Raising a lower bound for paired electrons, a few operators at a time: one C–H σ bond and two C–N σ bonds of morpholine with its C5–H14 bond stretched to 1.45 Å

Morpholine (C₄H₉NO, SMILES C1COCCN1, with its heavy atoms numbered from the left), with its C5–H14 bond stretched from 1.09 to 1.45 Å. We keep 6 electrons in 6 delocalized RHF/6-31G* orbitals, named by their main parts, and freeze the other 42. Filled in the mean field: 1 = σ(C5–N) + σ(C1–N), 2 = σ(C5–N) − σ(C1–N) + σ(C5–H14), 3 = σ(C5–N) − σ(C5–H14). Empty: 4 = σ*(C5–H14), 5 = σ*(C5–N) + σ*(C1–N), 6 = σ*(C5–N) − σ*(C1–N).

We keep only the states in which every orbital is empty or holds a pair (seniority zero), so that each orbital is a pseudospin. Let b_p remove the pair from orbital p, and n_p = b_p†b_p. Operators on different orbitals commute, b_p b_p = 0 and b_p b_p† = 1 − n_p. Then H = Σ ε_p n_p + Σ_(p<q) [V_pq n_p n_q + K_pq (b_p†b_q + b_q†b_p)], where ε is the energy of a pair, V the repulsion of two pairs and K the exchange integral. It is defined by these rounded values, in millihartree, and any others are zero.
ε1 = −5871, ε2 = −5155, ε3 = −4086, ε4 = −3092, ε5 = −3567, ε6 = −3351
V12 = 1912, V13 = 1306, V14 = 1252, V15 = 2112, V16 = 2132, V23 = 1318, V24 = 1375, V25 = 1861, V26 = 1852, V34 = 1736, V35 = 1343, V36 = 1263, V45 = 1328, V46 = 1208, V56 = 1867
K12 = 122, K13 = 30, K14 = 10, K15 = 125, K16 = 48, K23 = 87, K24 = 41, K25 = 50, K26 = 107, K34 = 133, K35 = 28, K36 = 31, K45 = 22, K46 = 18, K56 = 107

E₀ is the lowest energy of this H for 3 pairs. Leaving out states can only raise the energy, so a lower bound for this H is not one for the whole active space. ⟨H⟩ is linear in the moments, the expectation values of normal-ordered products. As H is real, we can take the state to be real, so that a product and its adjoint have the same moment. Minimizing ⟨H⟩ over all values of the moments that meet a chosen set of necessary conditions is a semidefinite program, and gives a lower bound (the moment or sum-of-squares hierarchy, or bootstrap).

The conditions that we impose are:
- Products of occupations have the moments of some probability distribution over determinants with 3 pairs. Any other moment has the box bounds ±0.5.
- The square O†O has ⟨O†O⟩ ≥ 0 for every real combination O of the operators in a chosen basis, so that their moment matrix ⟨A†B⟩ is positive semidefinite. The basis can hold products of b, b† and n on up to two orbitals. The matrix has a block for each change in the number of pairs: b (with nb), b† (with nb†), b†b (with 1, n and nn), bb and b†b†. A moment enters the program when it first appears in H or in a condition, so a larger basis can bring new unknowns. So we test a candidate on the known part of its matrix, leaving out the operators whose products with it are new moments.

This H is small enough to diagonalize, so we do that first. To make a trial state, we take the main kets of the exact lowest state, and optimize and round their amplitudes. This trial state, which we don't normalize, gives an upper bound. Its kets list the orbitals that hold a pair.
ψ = 200|1 2 3⟩ − 26|1 2 4⟩ − 10|2 3 5⟩ − 10|1 3 6⟩ − 4|1 3 5⟩ − 3|1 3 4⟩ − 3|2 3 6⟩ − 2|1 2 5⟩ − 2|1 2 6⟩ + |2 4 5⟩ + |1 4 6⟩
Its energy is U ≈ −10608.142, and its correlation energy, counted from its first ket, is 32. The orbitals hold 1.99, 1.99, 1.97, 0.03, 0.01 and 0.01 electrons. By the gap we mean U minus the lower bound, and by a gain or loss a rise or fall of the lower bound. We also use E₀ to judge our progress and decide when to stop.

We start with an empty basis. The bound is then −11535.

At each step we look for single operators or small groups that would rule out the current minimizer, and shortlist them, mainly by cheap estimates that use ψ. We try each candidate by solving again, and keep the one that raises the bound most per operator. Those that we show or work through are picked afterwards: the winner, and a sample that favours large gains and violations. Choices are made before rounding, and ties or very near ties are broken arbitrarily. Gains, losses and computed bounds follow from the rounded gaps, so a very small gain or loss shows as zero. Moments, matrix entries, weights and other diagnostics are each rounded from unrounded values, so they can disagree in the last digits, or show as zero when small. Numbers are computed in floating point unless they are called proved. Proved bounds are rounded outwards, and the windows between them come from the printed numbers, as do percentages. By the minimizer we mean the optimal moments, taken near their analytic centre if they aren't unique.

In tables, O combines the new operators, and perhaps some already in the basis, so that its square has a negative average at the minimizer.

Steps 1 and 2, showing only what we keep:
step | gap | add | O | ⟨O†O⟩ | in ψ | gain
1 | 927 | b1, b5, b6 | b5 + b6 + 0.6 b1 | −1.8 | 0.29 | 271
2 | 656 | b2 | b5 + b6 + 0.7 b2 | −0.90 | 0.40 | 155

The dual solution is a certificate: it writes ⟨H⟩ as the bound plus nonnegative terms, such as weighted squares. A term's slack is its value in ψ, so the slacks add up to the gap and show where the bound, or ψ, falls short. In a tight certificate, an operator's square can therefore have a large weight only if the operator nearly annihilates ψ. A certificate's split into squares isn't unique, so squares that we quote in different places can come from different splits.

Step 3. The gap is 501. We try 13 candidates, and show 10.
Terms with most slack, taking at most one from each block: 233(0.5 + ⟨b1†b2⟩) has 117; 266(0.5 + ⟨b3†b4⟩) has 99; 174(0.5 + ⟨b2†b3⟩) has 87.
(a) The minimizer has ⟨b1†b2⟩ = −0.5 (0.00 in ψ; coefficient 244 in ⟨H⟩, counting every term with this moment), ⟨n1⟩ = 1, ⟨n2⟩ = 0.99 and ⟨n1n2⟩ = 0.99. For O = b1 − 0.9 n2b1 + 0.5 b2,
⟨O†O⟩ = ⟨n1⟩ + 0.81⟨n1n2⟩ + 0.25⟨n2⟩ − 1.8⟨n1n2⟩ + ⟨b1†b2⟩ = 1.00 + 0.80 + 0.25 − 1.78 − 0.50 = −0.23, against 0.26 in ψ.
Adding n2b1 would bring in the new moments ⟨n2b1†b5⟩ and ⟨n2b1†b6⟩. It gains 90.
(b) The minimizer has ⟨b4†b6⟩ = −0.5 (0.00 in ψ; coefficient 36 in ⟨H⟩), ⟨b3†b6⟩ = −0.5 (−0.01 in ψ; coefficient 62 in ⟨H⟩), ⟨b3†b4⟩ = −0.5 (−0.13 in ψ; coefficient 266 in ⟨H⟩), ⟨n3⟩ = 1, ⟨n4⟩ = 0 and ⟨n6⟩ = 0.00. For O = b4 + b6 + 0.6 b3,
⟨O†O⟩ = ⟨n4⟩ + ⟨n6⟩ + 0.36⟨n3⟩ + 2⟨b4†b6⟩ + 1.2⟨b3†b4⟩ + 1.2⟨b3†b6⟩ = 0.00 + 0.00 + 0.36 − 1.00 − 0.60 − 0.60 = −1.84, against 0.21 in ψ.
Adding b3 and b4 would constrain ⟨b3†b4⟩, ⟨b2†b3⟩, ⟨b2†b4⟩, ⟨b3†b6⟩ and 5 more, whose box-bound terms have slack 99 + 87 + 40 + 30 + 108 = 364. They gain 275, and separately they gain 64 and 90.
(c) For O = b1† + n1b2†,
⟨O†O⟩ = [1 − ⟨n1⟩] + [⟨n1⟩ − ⟨n1n2⟩] + 2⟨b1†b2⟩ = 0.00 + 0.01 − 1.00 = −0.99, against 0.01 in ψ.
Adding b1† and n1b2† would constrain ⟨b1†b2⟩, whose box-bound term has slack 117. They gain 117.
Gains from other candidates: the constant, b2†b1 and b3†b2 → 177; b3 → 64; b4 → 90; n1b2 → 98; b1†, b2† and b3† → 233; b2† and n2b1† → 117; n1b2† and n2b1† → 117.
We keep b3 and b4. The new certificate has b3 in the square of b4 + 0.33 b3 + 0.26 b2 + 0.23 b6 + …, with weight 399, and its cross terms with b3 supply all of the coefficient 266 of ⟨b3†b4⟩ in ⟨H⟩.

Step 4. The gap is 225.9. We try 18 candidates, and show 8.
Terms with most slack: 179(0.5 + ⟨b1†b2⟩) has 90; the square of b3 + 0.99 b2 + 0.99 b1 + 0.61 b5 + … with weight 30 has 80; 106(0.5 + ⟨b2†b3⟩) has 53.
(a) The minimizer has ⟨b1†b2⟩ = −0.5 (0.00 in ψ; coefficient 244 in ⟨H⟩), ⟨n1⟩ = 1, ⟨n2⟩ = 1.00 and ⟨n1n2⟩ = 1.00. For O = b2 − 0.9 n1b2 + 0.4 b1,
⟨O†O⟩ = ⟨n2⟩ + 0.81⟨n1n2⟩ + 0.16⟨n1⟩ − 1.8⟨n1n2⟩ + 0.8⟨b1†b2⟩ = 1.00 + 0.81 + 0.16 − 1.80 − 0.40 = −0.23, against 0.17 in ψ.
Adding n1b2 would bring in 4 new moments. It gains 103.0.
(b) For O = n1b2† + n2b1†,
⟨O†O⟩ = [⟨n1⟩ − ⟨n1n2⟩] + [⟨n2⟩ − ⟨n1n2⟩] + 2⟨b1†b2⟩ = 0.00 + 0.00 − 1.00 = −1.00, against 0.01 in ψ.
Adding n1b2† and n2b1† would constrain ⟨b1†b2⟩, whose box-bound term has slack 90. They gain 115.3.
Gains from other candidates: n1, b1†b2 and n1n2 → 115.3; n1b3 → 24.9; n2b1 → 93.5; n3b2 → 58.9; b1†, b2† and b3† → 218.9; b2† and n2b1† → 115.3.
We keep n1b2. To see why n1b2 and b2 go together, note that n1b2|1 2 3⟩ = b2|1 2 3⟩. So this ket of ψ is annihilated by n1b2 − b2. Its square averages to 0.003 in ψ, against 1.0 for n1b2 alone. The new certificate has n1b2 in the square of b2 − 0.96 n1b2 + 0.12 b1 + 0.08 b3, with weight 924.

Step 5. The gap is 122.9. We try 21 candidates, and show 9.
(a) The minimizer has ⟨n1b2†b3⟩ = −0.5 (0.00 in ψ; coefficient 0 in ⟨H⟩), ⟨n3⟩ = 0.99, ⟨n1n2⟩ = 0.99 and ⟨n2n3⟩ = 0.99. For O = b3 − 0.9 n2b3 + 0.5 n1b2,
⟨O†O⟩ = ⟨n3⟩ + 0.81⟨n2n3⟩ + 0.25⟨n1n2⟩ − 1.8⟨n2n3⟩ + ⟨n1b2†b3⟩ = 0.99 + 0.80 + 0.25 − 1.78 − 0.50 = −0.24, against 0.26 in ψ.
Adding n2b3 would bring in 4 new moments. It gains 67.7.
(b) The minimizer has ⟨n1⟩ = 0.99 and ⟨n1n3⟩ = 0.98. For O = n1b2† + n1b3†,
⟨O†O⟩ = [⟨n1⟩ − ⟨n1n2⟩] + [⟨n1⟩ − ⟨n1n3⟩] + 2⟨n1b2†b3⟩ = 0.00 + 0.01 − 1.00 = −0.99, against 0.02 in ψ.
Adding n1b2† and n1b3† would constrain ⟨n1b2†b3⟩, whose box-bound term has slack 75. They gain 77.0.
Gains from other candidates: the constant, b2†b1 and b3†b1 → 93.8; b2†b1 and b3†b1 → 77.0; n1b3 → 17.3; n2b1 → 12.3; n3b1 → 15.9; n3b2 → 51.5; n1b3† and n3b2† → 77.0.
We keep n2b3. Note that n2b3|1 2 3⟩ = b3|1 2 3⟩. So this ket of ψ is annihilated by n2b3 − b3. Its square averages to 0.003 in ψ, against 1.0 for n2b3 alone. The new certificate has n2b3 in the square of b3 − n2b3 + 0.08 n1b2 + 0.03 b2 + …, with weight 738.

Step 6. The gap is 55.2. We try 22 candidates, and show 9.
(a) The minimizer has ⟨b1†b3⟩ = −0.5 (0.00 in ψ; coefficient 60 in ⟨H⟩), ⟨n1⟩ = 0.99, ⟨n3⟩ = 0.98 and ⟨n1n3⟩ = 0.98. For O = n1b3† + n3b1†,
⟨O†O⟩ = [⟨n1⟩ − ⟨n1n3⟩] + [⟨n3⟩ − ⟨n1n3⟩] + 2⟨b1†b3⟩ = 0.01 + 0.00 − 1.00 = −0.99, against 0.02 in ψ.
Adding n1b3† and n3b1† gains 21.7.
(b) For O = b3 − 0.9 n1b3 + 0.4 b1,
⟨O†O⟩ = ⟨n3⟩ + 0.81⟨n1n3⟩ + 0.16⟨n1⟩ − 1.8⟨n1n3⟩ + 0.8⟨b1†b3⟩ = 0.98 + 0.79 + 0.16 − 1.76 − 0.40 = −0.23, against 0.17 in ψ.
Adding n1b3 would bring in the new moments ⟨n1b3†b4⟩, ⟨n1b3†b5⟩ and ⟨n1b3†b6⟩. It gains 21.5.
(c) For O = b3† + n3b1†,
⟨O†O⟩ = [1 − ⟨n3⟩] + [⟨n3⟩ − ⟨n1n3⟩] + 2⟨b1†b3⟩ = 0.02 + 0.00 − 1.00 = −0.98, against 0.02 in ψ.
Adding b3† and n3b1† gains 21.7.
Gains from other candidates: the constant, b1†b3 and n3 → 21.7; b1†b2 and b3†b2 → 21.3; n2b1 → 8.1; n3b1 → 15.6; n3b2 → 9.7; b1† and n1b3† → 21.7.
We keep n1b3.

If a square averages to −v at the minimizer, forcing it up to zero should raise the bound by about kv²/2, where k is its stiffness. A new operator often gains more than that, since it allows other squares too. One extra solve gives the stiffness of every square: 1/k = gᵀ(∇²Φ)⁻¹g, where g is the gradient of that average with respect to the independent moments, and Φ = −μ Σ log det is the interior-point solver's barrier, summed over the blocks and scalar inequalities, at the central path's point with μ = gap/200. These estimates can be a poor guide, so we leave them out at steps where box bounds account for much of the gap, and out of a step's table, or its set of worked examples, if that has an estimate far above the gap.

Step 7. The gap is 33.7. We try 25 candidates, and show 11.
Terms with most slack: the square of b2 − 0.93 n1b2 + 0.56 b5 + 0.42 b3 + … with weight 807 has 20.
(a) The minimizer has ⟨b1†b2⟩ = −0.09 (0.00 in ψ; coefficient 244 in ⟨H⟩), ⟨n1⟩ = 0.99, ⟨n2⟩ = 0.99 and ⟨n1n2⟩ = 0.980. For O = b1 + b2 − n1b2 − 0.9 n2b1,
⟨O†O⟩ = ⟨n1⟩ + ⟨n2⟩ + 1.81⟨n1n2⟩ + 2⟨b1†b2⟩ − 3.8⟨n1n2⟩ = 0.990 + 0.990 + 1.774 − 0.180 − 3.724 = −0.150, against 0.019 in ψ.
Adding n2b1 would bring in the new moments ⟨n2b1†b4⟩, ⟨n2b1†b5⟩ and ⟨n2b1†b6⟩, and give the enlarged matrix the lowest eigenvalue −0.043, whose eigenvector's square has stiffness 14000, which suggests a gain of 13. It gains 10.7.
(b) The minimizer has ⟨n1b2†b6⟩ = −0.080 (−0.050 in ψ; coefficient 0 in ⟨H⟩) and ⟨n1n6⟩ = 0 (0.0026 in ψ). For O = n1b6 + 0.1 n1b2,
⟨O†O⟩ = ⟨n1n6⟩ + 0.01⟨n1n2⟩ + 0.2⟨n1b2†b6⟩ = 0.0000 + 0.0098 − 0.0160 = −0.0062, against 0.0026 in ψ.
Adding n1b6 would bring in the new moments ⟨n1b4†b6⟩, ⟨n1b5†b6⟩ and ⟨n1n2b3†b6⟩, and give eigenvalue −0.011 and stiffness 18000, so we expect 1.1. It gains 0.2.
(c) The minimizer has ⟨n1b2†b3⟩ = −0.10 (0.00 in ψ; coefficient 0 in ⟨H⟩) and ⟨n1n3⟩ = 0.97. For O = b2†b1 + b3†b1,
⟨O†O⟩ = [⟨n1⟩ − ⟨n1n2⟩] + [⟨n1⟩ − ⟨n1n3⟩] + 2⟨n1b2†b3⟩ = 0.010 + 0.020 − 0.200 = −0.170, against 0.025 in ψ.
Adding b2†b1 and b3†b1 would give eigenvalue −0.090 and stiffness 2700, so we expect 11. They gain 8.9.
Gains from other candidates: b2†b1, b3†b1 and b4†b1 → 10.2; n2b6 → 0.2; n3b2 → 8.8; b1†, n1b2† and n1b3† → 26.7; b2†, n2b1† and n1b3† → 25.4; n1b2† and n2b1† → 10.7; n1b2†, n2b1† and n1b3† → 25.6; n1b2†, n2b1† and n2b3† → 25.8.
We keep n2b1. The new certificate has n2b1 in the square of b2 − 0.99 n1b2 − 0.29 n2b1 + 0.28 b1 + …, with weight 390.

Step 8. The gap is 22.96. We try 22 candidates, and show 6.
(a) The minimizer has ⟨n1b2†b3⟩ = −0.13 (0.00 in ψ; coefficient 0 in ⟨H⟩), ⟨n1⟩ = 1.00, ⟨n3⟩ = 0.98, ⟨n1n3⟩ = 0.98 and ⟨n2n3⟩ = 0.97. For O = n1b3† + n3b2†,
⟨O†O⟩ = [⟨n1⟩ − ⟨n1n3⟩] + [⟨n3⟩ − ⟨n2n3⟩] + 2⟨n1b2†b3⟩ = 0.02 + 0.01 − 0.26 = −0.23, against 0.025 in ψ.
Adding n1b3† and n3b2† would give eigenvalue −0.11 and stiffness 4100, so we expect 25, except that a gain can't exceed the gap. They gain 14.76.
(b) The minimizer has ⟨b2†b3⟩ = −0.13 (0.00 in ψ; coefficient 174 in ⟨H⟩), ⟨n2⟩ = 0.98 and ⟨n2n3⟩ = 0.967. For O = b2 + b3 − 0.9 n2b3 − 0.9 n3b2,
⟨O†O⟩ = ⟨n2⟩ + ⟨n3⟩ + 1.62⟨n2n3⟩ + 2⟨b2†b3⟩ − 3.6⟨n2n3⟩ = 0.98 + 0.98 + 1.57 − 0.26 − 3.48 = −0.21, against 0.045 in ψ.
Adding n3b2 would bring in 4 new moments, and give eigenvalue −0.078 and stiffness 7600, so we expect 23, except that a gain can't exceed the gap. It gains 14.77.
Gains from other candidates: b2†b1 and b3†b1 → 14.10; n2b5 → 3.48; n1b2† and n1b3† → 14.10; n1b2† and n2b3† → 14.55.
We keep n3b2. Note that n3b2|1 2 3⟩ = b2|1 2 3⟩. So this ket of ψ is annihilated by n3b2 − b2. Its square averages to 0.017 in ψ, against 1.0 for n3b2 alone. The new certificate has n3b2 in the square of n2b3 − 0.61 b2 + 0.61 n3b2 − 0.52 n1b3 + …, with weight 129.

Step 9. The gap is 8.19. We try 19 candidates, and show 8.
Terms with most slack: the square of b5 − 0.86 n1b3 + 0.78 b3 + 0.48 b6 + … with weight 413 has 3.9.
(a) The minimizer has ⟨b1†b3⟩ = −0.055 (0.00 in ψ; coefficient 60 in ⟨H⟩), ⟨n1⟩ = 1.00, ⟨n3⟩ = 0.980 and ⟨n1n3⟩ = 0.977. For O = b3 − n1b3 + 0.9 b1 − 0.8 n3b1,
⟨O†O⟩ = ⟨n3⟩ + 1.64⟨n1n3⟩ + 0.81⟨n1⟩ − 3.44⟨n1n3⟩ + 1.8⟨b1†b3⟩ = 0.980 + 1.602 + 0.810 − 3.361 − 0.099 = −0.068, against 0.027 in ψ.
Adding n3b1 would bring in the new moments ⟨n3b1†b4⟩, ⟨n3b1†b5⟩ and ⟨n3b1†b6⟩, and give eigenvalue −0.029 and stiffness 4300, so we expect 1.8. It gains 1.81.
(b) The minimizer has ⟨n1b2†b3⟩ = −0.012 (0.003 in ψ; coefficient 0 in ⟨H⟩), ⟨n1b2†b4⟩ = −0.039 (−0.015 in ψ; coefficient 0 in ⟨H⟩), ⟨n1⟩ = 0.997, ⟨n1n2⟩ = 0.990, ⟨n1n4⟩ = 0.02 and ⟨n1b3†b4⟩ = −0.133. For O = b3†b1 + 0.9 b2†b1 + 0.2 b4†b1,
⟨O†O⟩ = [⟨n1⟩ − ⟨n1n3⟩] + 0.81[⟨n1⟩ − ⟨n1n2⟩] + 0.04[⟨n1⟩ − ⟨n1n4⟩] + 1.8⟨n1b2†b3⟩ + 0.4⟨n1b3†b4⟩ + 0.36⟨n1b2†b4⟩ = 0.020 + 0.006 + 0.039 − 0.022 − 0.053 − 0.014 = −0.024, against 0.0069 in ψ.
Adding b2†b1, b3†b1 and b4†b1 would give eigenvalue −0.014 and stiffness 36000, so we expect 3.5. They gain 1.57.
Gains from other candidates: b1†b2 and b3†b2 → 1.75; n1b6 → 0.07; n2b6 → 0.06; n3b4 → 0.63; n3b5 → 0.66; n1b3† and n3b1† → 1.81.
We keep n3b1. The new certificate has n3b1 in the square of n1b3 + 0.94 n1b2 − 0.73 b2 + 0.18 n3b1 + …, with weight 149.

Step 10. The gap is 6.38. We try 21 candidates, and show 6.
The off-diagonal moments that lower the minimizer's energy most, relative to ψ, are ⟨b1†b5⟩ = −0.073 (−0.050 in ψ; coefficient 250 in ⟨H⟩), ⟨b2†b3⟩ = −0.014 (0.003 in ψ; coefficient 174 in ⟨H⟩) and ⟨b2†b4⟩ = −0.039 (−0.015 in ψ; coefficient 82 in ⟨H⟩).
add | lowest eigenvector of the enlarged matrix | eigenvalue −v | eigenvector's square in ψ | k | kv²/2 | gain
n1, b1†b5 | b1†b5 + 0.07 n1 | −0.0053 | 0.00053 | 120000 | 1.7 | 1.41
b2†b1, b3†b1, b4†b1 | 0.8 b3†b1 + 0.6 b2†b1 + 0.1 b4†b1 | −0.014 | 0.0024 | 33000 | 3.2 | 1.59
n1b5 | 0.8 b5 − 0.5 n1b5 + 0.04 b1 + … | −0.0033 | 0.00040 | 320000 | 1.7 | 1.41
n2b5 | 0.8 n2b5 + 0.5 b5 + 0.05 n2b1 + 0.05 b1 + … | −0.0088 | 0.0010 | 44000 | 1.7 | 0.87
b1†, n1b5†, n5b1† | 0.7 n5b1† + 0.7 b1† + 0.1 n1b5† | −0.010 | 0.0012 | 33000 | 1.7 | 1.41
n5b1†, n2b5† | n5b1† + 0.07 n2b5† | −0.0053 | 0.00052 | 130000 | 1.8 | 1.40
We keep n1b5. Note that n1b5|1 3 5⟩ = n1b2|1 2 3⟩. These kets have amplitudes −4 and 200 in ψ, so they cancel in n1b5 + 0.02 n1b2. Its square averages to 0.00010 in ψ, against 0.00049 for n1b5 alone. The new certificate has n1b5 in the square of n1b5 − 0.57 b5 − 0.03 b1 + 0.023 n1b2 + …, with weight 3651.

Step 11. The gap is 4.97. We try 23 candidates, and show 13.
Terms with most slack: the square of b2 + 0.9 b6 + 0.86 b4 + 0.75 b3 + … with weight 190 has 2.2.
(a) The minimizer has ⟨b2†b3⟩ = −0.010 (0.003 in ψ; coefficient 174 in ⟨H⟩), ⟨n3b2†b4⟩ = −0.040 (−0.015 in ψ; coefficient 0 in ⟨H⟩), ⟨n2⟩ = 0.995, ⟨n3⟩ = 0.980, ⟨n4⟩ = 0.02, ⟨n2n3⟩ = 0.975 and ⟨n2b3†b4⟩ = −0.134. For O = n2b3† + 0.9 n3b2† + 0.2 b4†,
⟨O†O⟩ = [⟨n2⟩ − ⟨n2n3⟩] + 0.81[⟨n3⟩ − ⟨n2n3⟩] + 0.04[1 − ⟨n4⟩] + 1.8⟨b2†b3⟩ + 0.4⟨n2b3†b4⟩ + 0.36⟨n3b2†b4⟩ = 0.020 + 0.004 + 0.039 − 0.018 − 0.054 − 0.014 = −0.023, against 0.0070 in ψ.
Adding b4†, n2b3† and n3b2† would give eigenvalue −0.013 and stiffness 52000, so we expect 4.4. They gain 1.84.
(b) The minimizer has ⟨n1b2†b3⟩ = −0.010 (0.003 in ψ; coefficient 0 in ⟨H⟩), ⟨n1b2†b4⟩ = −0.039 (−0.015 in ψ; coefficient 0 in ⟨H⟩), ⟨n1⟩ = 0.997, ⟨n1n2⟩ = 0.991, ⟨n1n3⟩ = 0.977, ⟨n1n4⟩ = 0.02 and ⟨n1b3†b4⟩ = −0.134. For O = b3†b1 + 0.9 b2†b1 + 0.2 b4†b1,
⟨O†O⟩ = [⟨n1⟩ − ⟨n1n3⟩] + 0.81[⟨n1⟩ − ⟨n1n2⟩] + 0.04[⟨n1⟩ − ⟨n1n4⟩] + 1.8⟨n1b2†b3⟩ + 0.4⟨n1b3†b4⟩ + 0.36⟨n1b2†b4⟩ = 0.020 + 0.005 + 0.039 − 0.018 − 0.054 − 0.014 = −0.022, against 0.0069 in ψ.
Adding b2†b1, b3†b1 and b4†b1 would give eigenvalue −0.013 and stiffness 34000, so we expect 2.9. They gain 1.44.
Gains from other candidates: b4†b2 and n3n4 → 0.61; n1b6 → 0.08; n2b4 → 0.21; n2b5 → 0.05; n3b4 → 0.64; n4b2 → 0.01; b2†, n2b3† and n3b4† → 1.82; b3†, n3b2† and n2b4† → 1.77; n2b3†, n3b2† and n2b4† → 1.85; n2b3†, n3b2† and n3b4† → 1.84; b2b3 and b3b4 → 0.61.
We keep n3b4. Note that n3b4|1 3 4⟩ = b2|1 2 3⟩. These kets have amplitudes −3 and 200 in ψ, so they cancel in n3b4 + 0.015 b2. Its square averages to 0.0000044 in ψ, against 0.00022 for n3b4 alone. The new certificate has n3b4 in the square of n3b4 − 0.31 b4 − 0.05 n2b3 + 0.013 b2 + …, with weight 1724.

Step 12. The gap is 4.33. We try 23 candidates, and show 10.
(a) The minimizer has ⟨n1b2†b3⟩ = −0.010 (0.003 in ψ; coefficient 0 in ⟨H⟩), ⟨n1⟩ = 0.997, ⟨n1n2⟩ = 0.991, ⟨n1n3⟩ = 0.978, ⟨n1n4⟩ = 0.02, ⟨n1b2†b4⟩ = −0.023 and ⟨n1b3†b4⟩ = −0.134. For O = b3†b1 + 0.8 b2†b1 + 0.2 b4†b1,
⟨O†O⟩ = [⟨n1⟩ − ⟨n1n3⟩] + 0.64[⟨n1⟩ − ⟨n1n2⟩] + 0.04[⟨n1⟩ − ⟨n1n4⟩] + 1.6⟨n1b2†b3⟩ + 0.4⟨n1b3†b4⟩ + 0.32⟨n1b2†b4⟩ = 0.0190 + 0.0038 + 0.0391 − 0.0160 − 0.0536 − 0.0074 = −0.0151, against 0.0064 in ψ.
Adding b2†b1, b3†b1 and b4†b1 would give eigenvalue −0.011 and stiffness 38000, so we expect 2.3. They gain 1.36.
(b) The minimizer has ⟨b2†b3⟩ = −0.010 (0.003 in ψ; coefficient 174 in ⟨H⟩), ⟨n2⟩ = 0.994, ⟨n3⟩ = 0.981, ⟨n2n3⟩ = 0.976, ⟨n2n4⟩ = 0.02, ⟨n2b3†b4⟩ = −0.134 and ⟨n3b2†b4⟩ = −0.024. For O = n2b3† + 0.8 n3b2† + 0.2 n2b4†,
⟨O†O⟩ = [⟨n2⟩ − ⟨n2n3⟩] + 0.64[⟨n3⟩ − ⟨n2n3⟩] + 0.04[⟨n2⟩ − ⟨n2n4⟩] + 1.6⟨b2†b3⟩ + 0.4⟨n2b3†b4⟩ + 0.32⟨n3b2†b4⟩ = 0.0180 + 0.0032 + 0.0390 − 0.0160 − 0.0536 − 0.0077 = −0.0171, against 0.0064 in ψ.
Adding n2b3†, n3b2† and n2b4† would give eigenvalue −0.011 and stiffness 60000, so we expect 3.6. They gain 1.61.
Gains from other candidates: n1b6 → 0.08; n2b5 → 0.05; n2b6 → 0.13; n4b1 → 0.05; b2†, n2b3† and n3b4† → 1.60; b3†, n3b2† and n3b4† → 1.50; b1†b3†, b1†b5† and b1†b6† → 0.29; b1†b5† and b1†b6† → 0.21.
We keep n2b3†, n3b2† and n2b4†. The new certificate has n2b4† in the square of n2b3† + 0.76 n3b2† + 0.14 n2b4†, with weight 102.

With 17 operators added, the bound is −10610.861 and the gap is 2.719. We stop here to keep the program small.

Gains from completing one block: b†b → 2.574; b → 0.962; b† → 2.574; bb → 0.305; b†b† → 0.323.
Putting every allowed operator into the basis would leave a gap of 0.145.

For a proof in whole numbers, we take the conditions that we chose, and leave out operators or split blocks wherever that loses little. We then search for whole numbers near their sum-of-squares certificate for 4⟨H⟩, by lattice reduction and simulated annealing. Each Gram matrix Z below is given by its lower triangle. It is positive semidefinite, since in Gaussian elimination every pivot is positive, and so Σ Z_AB ⟨A†B⟩ ≥ 0.

n1b5: 15052
n3b4: 0 10147
b5: −8417 0 8365
b6: 0 0 428 7208
b4: 0 −3569 88 72 3588
b1: −528 −10 500 192 40 600
n1b2: 174 0 −174 0 0 −523 507
b2: 0 −110 200 428 164 488 −460 458
n2b1: 2 0 0 0 0 −488 472 −427 448
b3: −173 −574 112 124 532 120 −10 42 −13 364
n1b3: 271 150 −98 0 0 −209 95 −85 96 −295 333
n3b1: 32 41 0 0 −31 −82 44 −42 43 −100 111 40
n2b3: 0 −35 0 0 −65 94 −83 72 −81 0 −34 −14 25
n3b2: 0 222 0 0 −159 42 −44 30 −42 −30 0 0 9 15
Pivots: 15052, 10147, 3658, 7158, 2330, 566, 38, 3.3, 3.9, 36, 1.4, 0.03, 0.01, 0.005

n2b3†: 423
n3b2†: 306 222
n2b4†: 65 47 10
Pivots: 423, 0.64, 0.01

Subtract the averages of all these from 4⟨H⟩. For example, these coefficients of 4⟨H⟩ split as follows:
⟨b1†b5⟩: 1000 = 1000 (b)
⟨b1†b6⟩: 384 = 384 (b)
⟨b2†b4⟩: 328 = 328 (b)
⟨b2†b5⟩: 400 = 400 (b)
⟨b2†b6⟩: 856 = 856 (b)
⟨b3†b4⟩: 1064 = 1064 (b)
The part of the remainder that has only occupations is −24084⟨n1⟩ − 21511⟨n2⟩ − 16930⟨n3⟩ − 15956⟨n4⟩ − 22633⟨n5⟩ − 20612⟨n6⟩ + 8589⟨n1n2⟩ + 5605⟨n1n3⟩ + 5008⟨n1n4⟩ + 10230⟨n1n5⟩ + 8528⟨n1n6⟩ + 5817⟨n2n3⟩ + 5510⟨n2n4⟩ + 7444⟨n2n5⟩ + 7408⟨n2n6⟩ + 3935⟨n3n4⟩ + 5372⟨n3n5⟩ + 5052⟨n3n6⟩ + 5312⟨n4n5⟩ + 4832⟨n4n6⟩ + 7468⟨n5n6⟩ + 70⟨n1n2n3⟩.
Its lowest values on determinants are −42444 on n1n2n3, −42444 on n1n2n4, −42441 on n1n3n6, −42441 on n2n3n5, −42440 on n1n3n5 and −42436 on n2n5n6.
Every other moment cancels.
So E₀ ≥ −42444/4. The computed bound was −10610.861, so this shorter proof gives up 0.139.

With the trial state, we have proved −10611.000 ≤ E₀ ≤ −10608.141, a window of 2.859, or 8.9% of ψ's correlation energy. Our earlier diagonalization gave E₀ ≈ −10608.286, so the lower bound is off by 2.714 and the upper by 0.145.